Raising a 2-RDM bound without knowing the answer: 8 electrons in 6 orbitals of the molecule O[SeH] with its Se–H4 bond stretched to 1.95 Å

The molecule H₂OSe (SMILES O[SeH]), with its Se–H4 bond stretched from 1.46 to 1.95 Å. Bond lengths in Å: O–Se 1.80. We keep 8 electrons in 6 localized RHF/def2-SVP orbitals, and freeze the other 36. Filled in the mean field: 1 = σ(O–Se), 2 = s(Se), 3 = σ(Se–H4), 4 = p(Se). Empty: 5 = σ*(O–Se), 6 = σ*(Se–H4).

H = Σ h_pq E_pq + ½ Σ (pq|rs)(E_pq E_rs − δ_qr E_ps), where E_pq = a_p†a_q + b_p†b_q, and a and b annihilate up and down electrons. Our bounds are for this finite model, defined by these rounded integrals, with h_pq = h_qp, (pq|rs) = (qp|rs) = (rs|pq) and all others zero. Repulsion integrals under 8 were replaced by their mean field. All energies are in millihartree.
h11 = −3390, h22 = −3300, h33 = −2754, h44 = −2850, h55 = −2670, h66 = −2454, h12 = −194, h13 = −58, h14 = 3, h15 = 142, h16 = −3, h23 = −172, h25 = 130, h26 = −87, h34 = −1, h35 = 24, h36 = −360, h56 = 15
(11|11) = 715, (11|22) = 327, (11|33) = 276, (11|44) = 332, (11|55) = 520, (11|66) = 291, (22|22) = 517, (22|33) = 321, (22|44) = 432, (22|55) = 382, (22|66) = 337, (33|33) = 473, (33|44) = 318, (33|55) = 294, (33|66) = 439, (44|44) = 432, (44|55) = 355, (44|66) = 320, (55|55) = 456, (55|66) = 305, (66|66) = 444
(12|12) = 17, (14|14) = 10, (15|15) = 139, (16|16) = 8, (23|23) = 31, (24|24) = 92, (25|25) = 58, (26|26) = 46, (34|34) = 16, (35|35) = 12, (36|36) = 133, (45|45) = 21, (46|46) = 16, (56|56) = 16
(11|12) = 32, (11|13) = 12, (11|15) = 139, (11|16) = −20, (11|25) = −76, (11|35) = −14, (11|36) = 61, (11|56) = −32, (22|15) = −69, (22|23) = −9, (22|25) = 18, (22|26) = −20, (22|35) = 10, (22|36) = 94, (22|56) = 13, (33|15) = −38, (33|16) = 16, (33|23) = 40, (33|26) = 50, (33|35) = −9, (33|36) = −50, (44|12) = 10, (44|15) = −54, (44|23) = 13, (44|25) = −10, (44|26) = 9, (44|36) = 75, (55|12) = 14, (55|15) = 52, (55|16) = −11, (55|23) = 8, (55|25) = −32, (55|36) = 68, (55|56) = −13, (66|15) = −33, (66|16) = 13, (66|23) = 21, (66|26) = 32, (66|36) = −56
(12|15) = −10, (12|25) = −28, (13|36) = 8, (14|24) = 9, (14|45) = −14, (15|16) = −18, (15|25) = −13, (15|36) = −17, (15|56) = −14, (23|25) = 8, (23|26) = 36, (24|34) = 12, (24|45) = −14, (24|46) = 12, (25|26) = 11, (26|36) = −9, (34|46) = 15, (35|56) = 12

We want a good lower bound on the energy E of the lowest singlet, and will compare with a trial state only at the end. The variational 2-RDM (two-electron reduced density matrix) lower bound, or bootstrap, is a semidefinite program. Its unknowns are the one- and two-body moments (expectation values), and it minimizes ⟨H⟩ under conditions that the true state meets. The moments that it finds, the minimizer, need not be those of any state. They can be taken real, and averaged over spin rotations. We start with the sum rules ⟨N⟩ = 8, ⟨E_pq N⟩ = 8⟨E_pq⟩ and ⟨S²⟩ = 0, and with ⟨O†O⟩ ≥ 0 for every O that removes two electrons (the P condition), adds two (Q) or moves one (G). At each step we try further conditions, going on to larger ones, up to a limit, if none gains much. We shortlist them by their results, and from that list keep the cheapest that gains at least two thirds as much as the best.

For orbital 1, say, α1 = a1†a1, β1 = b1†b1, α1′ = 1 − α1, n1 = E11, m1 = 2 − n1, S1 is its spin, and d1 projects on double occupation. Numbers are computed in floating point unless they are called proved. Proved bounds are rounded outwards. Unproved energies and gains can be off by 1 in their last digit, as we round them so that they add up. Working uses the printed numbers, an expectation value given without working uses the unrounded moments, and a 0 may be a small number rounded.

Step 1. P, Q and G give −14808.738. We show a few of the moments, rounded, in units of 10⁻⁴.
moment | meaning | minimizer
n6 | electrons in σ*(Se–H4) | 920
m3 | holes in σ(Se–H4) | 849
n5 | electrons in σ*(O–Se) | 308
m3n6 | holes in σ(Se–H4) times electrons in σ*(Se–H4) | 1691
m1n5 | holes in σ(O–Se) times electrons in σ*(O–Se) | 473
n5n6 | electrons in σ*(O–Se) times electrons in σ*(Se–H4) | 167
S2·S3 | spin correlation of s(Se) and σ(Se–H4) | −21
S1·S2 | spin correlation of σ(O–Se) and s(Se) | −11
S5·S6 | spin correlation of σ*(O–Se) and σ*(Se–H4) | −6
E63² | a pair from σ(Se–H4) to σ*(Se–H4) | −3907
E51² | a pair from σ(O–Se) to σ*(O–Se) | −2013
E52² | a pair from s(Se) to σ*(O–Se) | −842

Erdahl's T1 condition is ⟨O†O + OO†⟩ ≥ 0 for any sum O of products of three annihilators. The three-body terms cancel. T2 is like T1, but for products of a creator followed by two annihilators. The negative eigenvalues of the whole T1 matrix, over spin orbitals, add up to −151 in those units, with most weight on products of the orbitals 366 (13%), 136 (10%), 155 (9%) and 356 (9%). Those of T2 add up to −1384, led by 5†36 (6%), 6†15 (4%), 6†36 (4%) and 3†36 (4%).

To find the numbered tests, we scan thousands of simple inequalities at the minimizer, and pick a few that it breaks, favouring short ones with a large estimated gain.

(1) This tests the amplitude for moving two electrons from σ(Se–H4) and σ*(O–Se) to σ(O–Se) and σ*(Se–H4) with the T2 operators u = b5†a5a6, v = b5†a3a5 and w = b1†a3a5, writing (u,v) for ⟨u†v + vu†⟩.
(u,u) = ⟨α5β5′α6 + α5′β5α6′⟩ = ⟨½ n5 − d5 + ⅔ S5·S6⟩ = ½(308) − 147 + ⅔(−6) = 3
(v,v) = ⟨α3α5β5′ + α3′α5′β5⟩ = ⟨½ n5 − d5 + ⅔ S3·S5⟩ = ½(308) − 147 + ⅔(−1) ≈ 6.3
(w,w) = ⟨β1′α3α5 + β1α3′α5′⟩ = ⟨½ m3 − ¼ m1m3 + ¼ m1n5 − ¼ m3n5 + ⅓ S1·S3 + ⅓ S1·S5 + ⅓ S3·S5⟩ = ½(849) − ¼(94) + ¼(473) − ¼(129) + ⅓(−3) + ⅓(−5) + ⅓(−1) = 484
(u,v) = ⟨−a6†a3α5 + a6†a3β5⟩ = ⟨⅙ E63n5 + ⅓ E53E65⟩ = ⅙(2) + ⅓(−17) ≈ −5.3
(u,w) = ⟨a6†b1†b5a3⟩ = ⟨⅙ E13E65 + ⅓ E63E15⟩ = ⅙(12) + ⅓(−158) ≈ −51
(v,w) = ⟨b5†b1α3′ − b5†b1α5⟩ = ⟨−½ E51n5 + ⅓ E51m3 − ⅙ E53E31⟩ = −½(20) + ⅓(−33) − ⅙(−34) ≈ −15.3
For O = 9u + 5v + w, (O,O) = 81(3) + 25(6.3) + 484 + 90(−5.3) + 18(−51) + 10(−15.3) = −663.5, which is impossible.

Braces limit O to some orbitals. Three sets in braces give the orbitals for each of O's three factors. Doublet or quartet limits O to that spin. We can ask that a few orbitals have a positive reduced density matrix, with only the electron numbers and spins that the other orbitals can complete. Its higher moments are new unknowns, shared with any other condition on those orbitals.
A condition's cost is its number of Lagrange multipliers: one for an equation or inequality, and r(r + 1)/2 for each spin block with r rows, which makes 2034 for P, Q and G. Its least eigenvalue is that of its matrix at the current minimizer, in the moments' units, with a row for each distinct product of operators. Its gain is the rise in the bound when we add it and solve again. A density matrix has a row for each allowed state. Higher moments are chosen to make the least eigenvalue as large as possible, even where kept conditions share them.
To search for good orbitals for a type of condition, we estimate the gains of many choices, solve with up to three of the most promising, and list the best. Other candidates may just take the orbitals of a numbered test. In all we solve with 28 conditions, and list 12. From a long list like this one we also drop some at random, but never the best of all.
condition | cost | least eigenvalue | gain
(1) alone | 1 | – | 0.046
quartet T2 on {2,3,6} | 45 | −5.2 | 0.050
T2 on {1,5}†{1,5}{3,6} | 172 | −9.8 | 0.065
T1 on {1,3,5,6} | 220 | −9.3 | 0.026
T1 on {2,3,4,6} | 220 | −7.5 | 0.119
doublet T2 on {3,5,6}†{1,3}{1,5} | 231 | −7.8 | 0.045
quartet T2 on {2,3,5,6} | 300 | −12 | 0.207
density matrices of {1,3,5}, {1,5,6}, {2,3,6} and {3,5,6} | 364 | −1.1 | 0.252
T1 on {2,5}{1,2,3,6}{1,3,5,6} | 573 | −9.4 | 0.116
T1 on {1,2,3,5,6} | 875 | −15 | 0.292
T2 on {1,3,5,6}†{3,5}{1,5,6} | 1200 | −15 | 0.162
quartet T2 on {1,2,3,5,6} | 1275 | −20 | 0.731
We keep quartet T2 on {1,2,3,5,6}, and the bound rises to −14808.007.

Step 2. From here on we mostly pick moments that have changed a lot, or that a test below depends on.
moment | meaning | last minimizer | minimizer
m1n6 | holes in σ(O–Se) times electrons in σ*(Se–H4) | 129 | 28
m3n5 | holes in σ(Se–H4) times electrons in σ*(O–Se) | 129 | 28
n5n6 | electrons in σ*(O–Se) times electrons in σ*(Se–H4) | 167 | 41
E63² | a pair from σ(Se–H4) to σ*(Se–H4) | −3907 | −3916
E63E15 | electrons from σ(Se–H4) to σ*(Se–H4) and from σ*(O–Se) to σ(O–Se) | −158 | −113

The negative eigenvalues of T1 add up to −23, led by 366 (27%), 455 (23%), 155 (15%) and 336 (9%). Those of T2 add up to −174, led by 4†36 (6%), 2†45 (4%), 4†13 (4%) and 3†45 (3%).

T2′ extends T2 by letting each of its two squares add its own single annihilators, on any of the same orbitals, to O.
We solve with 20 conditions, and list 11.
condition | cost | least eigenvalue | gain
density matrix of {2,3,4,6} | 507 | −0.13 | 0.050
T1 on {2,3,4,5,6} | 875 | −3.7 | 0.048
T1 on {1,2,3,5,6} | 875 | −1.1 | 0.012
T2 on {1,3,4}†{3,4}{1,3,5,6} | 1266 | −1.7 | 0.001
quartet T2 on {2,3,4,5,6} | 1275 | −2.2 | 0.006
T1 on {1,3,5,6}{1,3,5,6}{2,3,4,5,6} | 1514 | −0.56 | 0.002
doublet T2 on {1,3,4}†{3,4,5}{1,3,5,6} | 1830 | −1.8 | 0.001
all of T1 | 2695 | −4.5 | 0.095
T2 on {1,2,3,4}†{2,3,4}{3,5,6} | 2874 | −1.9 | 0.002
quartet T2 | 4095 | −3.0 | 0.015
T2′ on {1,2,3,4,5,6}†{3,5,6}{1,2,3,5,6} | 11076 | −2.9 | 0.057
The last addition has cut the gain of T1 on {1,2,3,5,6} from 0.292 to 0.012. We keep all of T1, and the bound rises to −14807.912.

Step 3.
moment | meaning | last minimizer | minimizer
m3m4 | holes in σ(Se–H4) times holes in p(Se) | 6 | 2
n5n6 | electrons in σ*(O–Se) times electrons in σ*(Se–H4) | 41 | 33
S5·S6 | spin correlation of σ*(O–Se) and σ*(Se–H4) | −6 | −4
E42² | a pair from s(Se) to p(Se) | 31 | 29
E43² | a pair from σ(Se–H4) to p(Se) | 80 | 70

The negative eigenvalues of T2 add up to −68, led by 1†45 (5%), 2†45 (4%), 4†12 (4%) and 4†36 (4%).

condition | cost | least eigenvalue | gain
quartet T2 | 4095 | −1.1 | 0.004
T2 on {1,2,4,5,6}†{1,3,4,5}{1,2,3,4,5,6} | 15365 | −1.5 | 0.008
all of T2 | 27531 | −2.4 | 0.072
all of T2′ | 30201 | −4.0 | 0.072
We keep all of T2, and the bound rises to −14807.840.

We stop here, as the conditions' gains have become small next to their total so far.

How much is still missing? The bound has risen by 0.898, while the sum of T2's negative eigenvalues, in units of 10⁻⁴, has gone from −1384 to 0. But that sum can't see what T2 itself misses, so a small one doesn't mean a small gap. To know, we need an upper bound.
A configuration lists the number of electrons in each orbital. The upper bound comes from a trial state, here the lowest singlet eigenvector, at −14807.833. Its main configurations, with their weights rounded down, are 222200 94.0%, 220202 3.9%, 022220 0.97%, 211202 0.29%, 202220 0.15%, 112220 0.14%. So the gap was 0.905 and is now 0.007, with 99% of it closed.

These three additions cost 31501. Leaving out each addition in turn would lose 0.000, 0.000 and 0.072. So all of T1, for one, could now be dropped. For comparison, P, Q and G would leave 0.441 with all of T1 at a cost of 2695, or 0.007 with all of T2′ at a cost of 30201.

For the conditions that we kept, the Lagrange multipliers write H as a constant plus terms with nonnegative expectation values (a sum-of-squares certificate, too long to print). Rounding them and the trial state, checking in exact arithmetic and rounding the result outwards proves −14807.841 ≤ E ≤ −14807.832.
Evaluating the certificate in the trial state shows where the remaining gap is, rounded so as to add up: 0.001 in Q and 0.006 in all of T2. The other conditions have under 0.001 each.